An electron and a repulsive charge in a spherical cavity: hypervirial bounds

In effective atomic units, H = −½∇² + 1/r acts in the 3D continuum region r < 6, with ψ = 0 at r = 6. Use moments of the density to locate E, the lowest level with ℓ = 1, and its force on the wall at r = R = 6, meaning −∂E/∂R at fixed potential. Levels are counted within that sector.

Bounds, including intermediate ones, are rounded outwards (lower ones down, upper ones up), and the e at which the search starts is rounded down. Gaps come from the printed numbers.

With r = 6x and e = 72E, u = r × (radial function) obeys −u″ + Qu = eu, where Q = 2/x² + 12/x. Let ∫u² dx = 1 and w = u′(1)². For g(0) = 0, the commutator with g∂ + ∂g gives ⟨Dg⟩ = g(1)w, where Dg = ½g‴ + 2(e − Q)g′ − Q′g. So
  g = x: w = 2e − 12⟨1/x⟩
  g = x²: w = 4e⟨x⟩ − 4⟨1/x⟩ − 36
  g = x³: w = 6e⟨x²⟩ − 5 − 60⟨x⟩
  g = x⁴: w = 8e⟨x³⟩ − 84⟨x²⟩
  g = x⁵: w = 10e⟨x⁴⟩ + 14⟨x²⟩ − 108⟨x³⟩
  g = x⁶: w = 12e⟨x⁵⟩ + 40⟨x³⟩ − 132⟨x⁴⟩
  g = x⁷: w = 14e⟨x⁶⟩ + 81⟨x⁴⟩ − 156⟨x⁵⟩
  g = x⁸: w = 16e⟨x⁷⟩ + 140⟨x⁵⟩ − 180⟨x⁶⟩
If Dg > 0 inside and g(1) ≤ 0, the two sides have opposite signs, so no level has that e. Dg is linear in e, so checking two energies excludes all between. The windows below are placed knowing the levels, from local-energy bounds.

Since 1/r ≥ 1/6, and the lowest level without it is at least 0.2804, E ≥ 0.4470. The search therefore starts at e = 32.

g = 3x − 22x² + 81x³ − 145x⁴ + 118x⁵ − 35x⁶ has g(1) = 0 and
  x·Dg = e(6x − 88x² + 486x³ − 1160x⁴ + 1180x⁵ − 420x⁶) + 52 + 387x − 4860x² + 13832x³ − 14144x⁴ + 4620x⁵.
At e = 32 that is 52 + 579x − 7676x² + 29384x³ − 51264x⁴ + 42380x⁵ − 13440x⁶, which stays above 2.3 on 0 < x < 1, coming closest near x = 0.38.
At e = 36 that is 52 + 603x − 8028x² + 31328x³ − 55904x⁴ + 47100x⁵ − 15120x⁶, which stays above 0.5 on 0 < x < 1, coming closest near x = 0.69.
This excludes 32 ≤ e ≤ 36.

g = 3x − 20x² + 62x³ − 74x⁴ + 54x⁶ − 25x⁷ has g(1) = 0 and
  x·Dg = e(6x − 80x² + 372x³ − 592x⁴ + 648x⁶ − 350x⁷) + 44 + 410x − 3720x² + 6216x³ + 2160x⁴ − 9153x⁵ + 3900x⁶.
At e = 36 that is 44 + 626x − 6600x² + 19608x³ − 19152x⁴ − 9153x⁵ + 27228x⁶ − 12600x⁷, which stays above 0.16 on 0 < x < 1, coming closest near x = 0.41.
At e = 37 that is 44 + 632x − 6680x² + 19980x³ − 19744x⁴ − 9153x⁵ + 27876x⁶ − 12950x⁷, which stays above 0.35 on 0 < x < 1, coming closest near x = 0.68.
This excludes 36 ≤ e ≤ 37.

g = 2x − 30x² + 210x³ − 812x⁴ + 1725x⁵ − 1987x⁶ + 1163x⁷ − 271x⁸ has g(1) = 0 and
  x·Dg = e(4x − 120x² + 1260x³ − 6496x⁴ + 17250x⁵ − 23844x⁶ + 16282x⁷ − 4336x⁸) + 96 + 30x − 12600x² + 92358x³ − 265780x⁴ + 356487x⁵ − 219368x⁶ + 48780x⁷.
At e = 53 that is 96 + 242x − 18960x² + 159138x³ − 610068x⁴ + 1270737x⁵ − 1483100x⁶ + 911726x⁷ − 229808x⁸, which stays above 2 on 0 < x < 1, coming closest near x = 0.52.
At e = 62 that is 96 + 278x − 20040x² + 170478x³ − 668532x⁴ + 1425987x⁵ − 1697696x⁶ + 1058264x⁷ − 268832x⁸, which stays above 2.3 on 0 < x < 1, coming closest near x = 0.44.
This excludes 53 ≤ e ≤ 62.

Local-energy bounds show that the lowest level is the only one between e = 37 and 53, with the next Δ ≈ 45.6 higher. For each degree of g, linear programs extend chains of excluded windows inwards from those two values until the steps become small, each aimed part of the way to the known level and checked exactly. On what is left, any g with g(1) = 1 puts w between the extremes of Dg.
degree | new windows | e ≥ | e ≤ | gap/Δ | w ≥ | w ≤ | seconds
4 | 0 | 37 | 53 | 0.35 | 43 | 85 | 0.06
6 | 1 | 37 | 53 | 0.35 | 55 | 84 | 0.09
8 | 10 | 39.9 | 42.4 | 0.055 | 59.8 | 64.4 | 0.3
10 | 14 | 41.11 | 41.45 | 0.0075 | 62.16 | 62.72 | 0.4
12 | 13 | 41.198 | 41.242 | 9.6e-4 | 62.293 | 62.379 | 0.5
14 | 14 | 41.2272 | 41.2298 | 5.7e-5 | 62.3520 | 62.3566 | 0.7
The best of these give 0.572600 ≤ E ≤ 0.572637, and the force w/(2R³) = w/432 lies between 0.144333 and 0.144344.

The eigenfunction has e ≈ 41.23, ⟨1/x⟩ ≈ 1.675, ⟨x⟩ ≈ 0.6370 and ⟨x²⟩ ≈ 0.4268 (uncertified), so the first relation reads w ≈ 82.46 − 20.10 ≈ 62.4.